²²F in the d5/2–s1/2 shell model with a surface delta force

²²F is modelled as one proton and five neutrons outside an inert ¹⁶O core, in the finite basis of the orbits 0d5/2 and 1s1/2 at ε = 0 and 0.9 MeV. They interact only through the surface delta force −4πA δ(Ω₁₂), with all radial integrals set to 1 and A = 0.5 MeV for pairs of isospin 0 and 0.7 MeV for isospin 1. Bound the ground-state energy E, the lowest of 64 levels.

After allowing for any numerical error, bounds are rounded outwards (lower ones down, upper ones up). Gaps come from the printed numbers.

Diagonal elements of the interaction V, in MeV:
d5/2–d5/2, J = 0…5: −2.10, −0.81, −0.48, −0.46, −0.20, −0.71
d5/2–s1/2, J = 2, 3: −0.40, −1.00 (T = 0) and −0.84, 0 (T = 1)
s1/2–s1/2, J = 0, 1: −0.70, −0.50
Between J = 0 pairs in d5/2, s1/2, V ≈ [−2.10, −1.21; −1.21, −0.70].

Average over all determinants of protons (d5/2)¹, neutrons (d5/2)⁵. Pair counts times means of the unrounded V, isospin 0 then 1, are (35/12)·(−0.642857) + (145/12)·(−0.420000) for d5/2–d5/2. With Σε = 0, this centroid gives E ≤ −6.94.

H is the sum over 15 pairs of V + (ε₁ + ε₂)/5, whose lowest eigenvalues, with their (J, T), are at least −2.719 (0, 1), −1.327 (3, 0), −1.212 (2, 1) and −1.159 (1, 0). So E ≥ 15·(−2.719) ≥ −40.79. By Yang's bound one pair state holds at most 6·12/(2·16) = 9/4 pairs, so filling the multiplets gives E ≥ (27/4)·(−2.719) + (33/4)·(−1.327) ≥ −29.31.

Minimizing ⟨H⟩ over two-body density matrices that obey necessary conditions gives a lower bound. Coupled to good angular momentum, the matrix has 16 entries, with ⟨T²⟩ ≥ 6. D, Q and G require ⟨O†O⟩ ≥ 0 for O = aa, a†a† and a†a, and T1 and T2 require ⟨O†O + OO†⟩ ≥ 0 for a†a†a† and a†a†a, in blocks labelled by the rank and isospin of O. Where a row's optimum clearly violates a block not yet imposed, one is named. The last row gives up isospin averaging, to fix exactly Z = 1 valence proton.
conditions | blocks, largest size | E ≥ | gap | violated eigenvalue | time
D | 8, 2 | −40.78 | 2112% | G(1, 0): −1.6 | 10 ms
DQ | 16, 2 | −40.78 | 2112% | G(1, 0): −1.6 | 20 ms
DG | 20, 3 | −12.94 | 292% | T2(3/2, 1/2): −0.19 | 30 ms
DQG | 28, 3 | −12.94 | 292% | T2(3/2, 1/2): −0.19 | 40 ms
+T1 | 40, 6 | −12.75 | 280% | T2(3/2, 1/2): −0.16 | 60 ms
+T2 | 55, 18 | −11.49 | 197% | – | 0.1 s
+sharp Z | 62, 36 | −9.80 | 87% | – | 0.3 s
From above, Hartree–Fock (0.2 s) gives −7.76 and diagonalization (64 states, 10 ms) gives −8.47. So −9.80 ≤ E ≤ −8.47 MeV, with the lower bound from the +sharp Z row, whose own certificate isn't printed. Gaps to that upper bound are shares of 1.53 MeV, the trial state's gain below the centroid.

In the trial state, the DQG certificate's squares make up its gap of 4.47 MeV (G 56%, D 44%). Of its 12 G blocks, these matter most. Listed, from unrounded values, are the lowest eigenvalue at the DQ optimum, the MeV lost if the block is dropped, its squares' value in the trial state, and the main transitions in its leading square.
block | eigenvalue | loss | value | transitions
(3, 0) | −1.59 | 3.0 | 1.94 | 53% s1/2→d5/2, 28% d5/2→d5/2, 19% d5/2→s1/2
(1, 0) | −1.59 | 2.3 | 0.54 | 100% d5/2→d5/2

The orbits' occupations (uncertified), and the number of pairs in the fullest J = 0 isotriplet, with I the total spin:
optimum | d5/2 | s1/2 | pairs | ⟨I²⟩
DQ | 4.76 | 1.24 | 15.00 | −170.4
DQG | 5.13 | 0.87 | 1.70 | 0.0
+T1 | 4.87 | 1.13 | 1.92 | 0.0
+T2 | 4.98 | 1.02 | 1.80 | 0.1
Hartree–Fock | 5.46 | 0.54 | 0.70 | 20.3
diagonalization | 5.31 | 0.69 | 0.99 | 6.0

With ⟨H⟩ ≤ −8.47 added, the last rung proves that the lowest state has, on average, 3.70 to 5.86 nucleons in d5/2 and 0.14 to 2.30 in s1/2. So d5/2 holds at least 0.14 fewer than the 6 of simple filling.